Ising model on the fcc lattice, with J₁, J₂, J₄, J₅, J₆ and J₇

The infinite fcc lattice consists of the integer points (x, y, z) with x + y + z even, with metric R² = x² + y² + z². Each site has a spin σ = ±1, and H = Σ J σᵢσⱼ, counting each pair once, with couplings labelled by symmetry class.

class | R² | example | pairs per site
1 | 2 | (0,0,0) to (1,1,0) | 6
2 | 4 | (0,0,0) to (2,0,0) | 3
4 | 8 | (0,0,0) to (2,2,0) | 6
5 | 10 | (0,0,0) to (3,1,0) | 12
6 | 12 | (0,0,0) to (2,2,2) | 4
7 | 14 | (0,0,0) to (3,2,1) | 24

Bound the ground-state energy per site, E₀, for (J₁, J₂, J₄, J₅, J₆, J₇) = (−3, 1, 1, −1, 1, 1), (−3, 1, 1, 1, −1, −1) and (12, 4, −7, 5, 6, −2).

With spatial averages C = ⟨σᵢσⱼ⟩, the energy per site is E = 6J₁C₁ + 3J₂C₂ + 6J₄C₄ + 12J₅C₅ + 4J₆C₆ + 24J₇C₇. An inequality that holds in every state of a small cluster can be averaged over all the cluster's symmetry images. That makes it a linear constraint on these moments in any configuration, periodic or not. Below, a, b, c, … are the values on a cluster's sites, in order, and brackets give the classes of their pairs. Each step adds a constraint that the last optimum violates, and minimizes E again. The steps were picked from a wider search, with the final certificate known.

For (−3, 1, 1, −1, 1, 1), E = −18C₁ + 3C₂ + 6C₄ − 12C₅ + 4C₆ + 24C₇. Term by term, E ≥ −67 at the moments (C₁, C₂, C₄, C₅, C₆, C₇) = (1, −1, −1, 1, −1, −1).
On the triangle a (0,0,0), b (3,1,0), c (0,−1,1) [ac in class 1; ab in 5; bc in 7], ⟨(b+c−a)²⟩ = 3 − 2C₁ − 2C₅ + 2C₇ ≥ 1, as the sum is odd, so L₁ = 1 − C₁ − C₅ + C₇ ≥ 0. It was −2 at the last optimum; now linear programming gives E ≥ −43 at (1, −1, −1, −1, −1, −1).
On the equilateral triangle a (1,3,0), b (3,0,1), c (0,1,3) [all pairs in class 7], (a+b+c)² ≥ 1 gives L₂ = 1 + 3C₇ ≥ 0. It was −2; now E ≥ −35 at (1, −1, −1, −1/3, −1, −1/3).
On (0,0,0), (1,1,0), (2,2,0) [ab, bc in 1; ac in 4], (a−b+c)² ≥ 1 gives L₃ = 1 − 2C₁ + C₄ ≥ 0. It was −2; now E ≥ −29 at (0, −1, −1, 2/3, −1, −1/3).
On (0,0,0), (2,2,0), (0,0,2) [ac in 2; ab in 4; bc in 6], (a+b+c)² ≥ 1 gives L₄ = 1 + C₂ + C₄ + C₆ ≥ 0. It was −2; now E ≥ −23 at (1, −1, 1, −1/3, −1, −1/3).
The certificate is E + 23 = 12L₁ + 4L₂ + 3L₃ + 3L₄ + (1 + C₆), in which no term is negative. From above, a search of periodic cells suggests σ = −1 only where z ≡ 0, 1 mod 4 (4-site cell). Per cell 8 of 24, 4 of 12, 16 of 24, 16 of 48, 16 of 16 and 64 of 96 pairs are antiparallel, and the moments are (1/3, 1/3, −1/3, 1/3, −1, −1/3), so E₀ = −23.
Relative to the ordering energy (a uniformly random configuration’s energy minus this one’s), 23, the gap went 191%, 87%, 52%, 26%, 0, and dropping one constraint reopens it to 70% (L₁), 35% (L₂), 26% (L₃) or 26% (L₄). The simpler choice of σ = −1 only where x + y − z ≡ 0 mod 4 (2-site cell, L1₁ order) has moments (0, −1, 1, 0, −1, 0), so the certificate's nonzero terms are L₁ = 1, L₂ = 1 and L₃ = 2, and it lies 12·1 + 4·1 + 3·2 = 22 above the lower bound.

For (−3, 1, 1, 1, −1, −1), E = −18C₁ + 3C₂ + 6C₄ + 12C₅ − 4C₆ − 24C₇. With L₁ to L₄, E ≥ −55 at (1, −1, 1, −1, 1, 1).
On the sites of L₁, (a+b−c)² ≥ 1 gives L₅ = 1 − C₁ + C₅ − C₇ ≥ 0. It was −2; now E ≥ −37 at (0, −1, −1, 0, 1, 1).
On (3,1,0), (1,3,0), (0,0,2) [ab in 4; ac, bc in 7], (a+b−c)² ≥ 1 gives L₆ = 1 + C₄ − 2C₇ ≥ 0. It was −2; now E ≥ −31 at (1, −1, 1, 1, 1, 1).
On the sites of L₄, (a−b+c)² ≥ 1 gives L₇ = 1 + C₂ − C₄ − C₆ ≥ 0. It was −2; now E ≥ −25 at (1, 1, 1, 1, 1, 1).
The certificate is E + 25 = 3L₃ + 12L₅ + 6L₆ + 3L₇ + (1 − C₆). Take σ = +1 everywhere. Per cell 0 of 6, 0 of 3, 0 of 6, 0 of 12, 0 of 4 and 0 of 24 pairs are antiparallel, which matches the optimum, so E₀ = −25.
Relative to the ordering energy, 25, the gap went 120%, 48%, 24%, 0, and dropping one constraint reopens it to 24% (L₃), 96% (L₅), 48% (L₆) or 24% (L₇). For general couplings the multipliers are −3J₁ − 6J₅ on L₃, 12J₅ on L₅, 3J₁ + 3J₂ + 6J₄ + 6J₅ on L₆, 3J₂ on L₇, −3J₂ − 4J₆ on (1 − C₆) and −6J₁ − 6J₂ − 12J₄ − 24J₅ − 24J₇ on (1 − C₇). Varying J₅ alone, the proof holds for 0 ≤ J₅ ≤ 1.

For (12, 4, −7, 5, 6, −2), E = 72C₁ + 12C₂ − 42C₄ + 60C₅ + 24C₆ − 48C₇. With L₁ to L₇, E ≥ −258 at (−1, −1, 1, −1, −1, 1).
On (0,0,0), (3,1,0), (0,2,2) [ac in 4; ab in 5; bc in 7], (a+b−c)² ≥ 1 gives L₈ = 1 − C₄ + C₅ − C₇ ≥ 0. It was −2; now E ≥ −158 at (−1, −1/3, 1/3, −1, −1, −1/3).
On (0,0,0), (1,1,0), (1,0,1) [all pairs in class 1], (a+b+c)² ≥ 1 gives L₉ = 1 + 3C₁ ≥ 0. It was −2; now E ≥ −110 at (−1/3, −1/3, 1/3, −1, −1, −1/3).
On (0,0,0), (3,1,0), (0,2,0) [ac in 2; ab, bc in 5], (a+b+c)² ≥ 1 gives L₁₀ = 1 + C₂ + 2C₅ ≥ 0. It was −4/3; now E ≥ −102 at (−1/3, −1, 1, 0, −1, 0).
On a (1,0,−1), b (0,0,0), c (2,0,0), d (1,3,0), e (1,0,1) [ab, ac, be, ce in 1; ae, bc in 2; ad, bd, cd, de in 5], ⟨(a+b+c+d+e)²⟩ = 5 + 8C₁ + 4C₂ + 8C₅ ≥ 1, so L₁₁ = 1 + 2C₁ + C₂ + 2C₅ ≥ 0. It was −2/3; now E ≥ −98 at (−1/3, −1, 1, 1/3, −1, 1/3).
On (0,0,0), (0,2,0), (3,1,2) [ab in 2; ac, bc in 7], (a+b−c)² ≥ 1 gives L₁₂ = 1 + C₂ − 2C₇ ≥ 0. It was −2/3; now E ≥ −96 at (−1/3, −2/3, 1, 1/6, −1, 1/6).
On the sites of L₄, (b+c−a)² ≥ 1 gives L₁₃ = 1 − C₂ − C₄ + C₆ ≥ 0. It was −1/3; now E ≥ −88 at (−1/3, −2/3, 1, 1/6, −2/3, 1/6).
On a (1,−1,0), b (0,0,0), c (2,0,0), d (1,1,0), e (1,0,1) [ab, ac, ae, bd, be, cd, ce, de in 1; ad, bc in 2], ⟨(a+b+c+d+e)²⟩ = 5 + 16C₁ + 4C₂ ≥ 1, so L₁₄ = 1 + 4C₁ + C₂ ≥ 0. It was −1; now E ≥ −606/7 at (−2/7, 1/7, 1/7, −2/7, −5/7, 4/7).
On (0,0,0), (3,1,0), (1,2,3) [ab in 5; ac, bc in 7], (a+b−c)² ≥ 1 gives L₁₅ = 1 + C₅ − 2C₇ ≥ 0. It was −3/7; now E ≥ −84 at (−1/5, −1/5, 2/5, −1/5, −4/5, 2/5).
On a (1,−1,0), b (2,0,0), c (−1,1,0), d (0,2,0), e (0,−1,1), f (−1,0,1), g (2,1,1), k (1,2,1), l (1,−1,2), m (2,0,2), o (−1,1,2), p (0,2,2), add these lines, whose means follow the arrows:
  3(ae + bg + cf + dk + el + fo + gm + kp) − 8(ef + gk) − 14(ab + cd + lm + op) → −48C₁
  −12(al + bm + co + dp) → −48C₂
  −8(eg + fk) − 14(ac + bd + lo + mp) → −72C₄
  14(ad + bc + lp + mo) + 8(ek + fg) + 3(ak + bf + cg + de + ep + fm + go + kl) → 96C₅
  12(ao + bp + cl + dm) → 48C₆
  −12(ap + bo + cm + dl) → −48C₇
  12(am + bl + cp + do) − 3(af + ag + be + bk + ce + ck + df + dg + em + eo + fl + fp + gl + gp + km + ko) → 0, in a further class 3, with R² = 6
Over 2¹² states the least sum is −72, so L₁₆ = 3 − 2C₁ − 2C₂ − 3C₄ + 4C₅ + 2C₆ − 2C₇ ≥ 0. It was −3/5; now E ≥ −78 at (0, −1, 1, 0, −1, 0).
The certificate is E + 78 = 8L₈ + 6L₁₁ + 10L₁₂ + 4L₁₃ + 20L₁₄ + 10L₁₆. Take σ = −1 only where x + y − z ≡ 0 mod 4 (2-site cell, L1₁ order). Per cell 6 of 12, 6 of 6, 0 of 12, 12 of 24, 8 of 8 and 24 of 48 pairs are antiparallel, which matches the optimum, so E₀ = −78.
Relative to the ordering energy, 78, the gap went 231%, 103%, 41%, 31%, 26%, 23%, 13%, 11%, 7.7%, 0, and dropping one constraint reopens it to 1.2% (L₈), 5.1% (L₁₂), 13% (L₁₄) or 7.7% (L₁₆). Dropping just L₁₁ or L₁₃ costs nothing. As C₆ = −1 − (2/3)L₈ + L₁₁ + (2/3)L₁₂ + (5/3)L₁₃ − (2/3)L₁₄ − (1/3)L₁₆, and C₆ ≥ −1 always, any configuration within ε of E₀ has −1 ≤ C₆ ≤ −1 + (5/12)ε.

The searches whose results were kept took 4 s.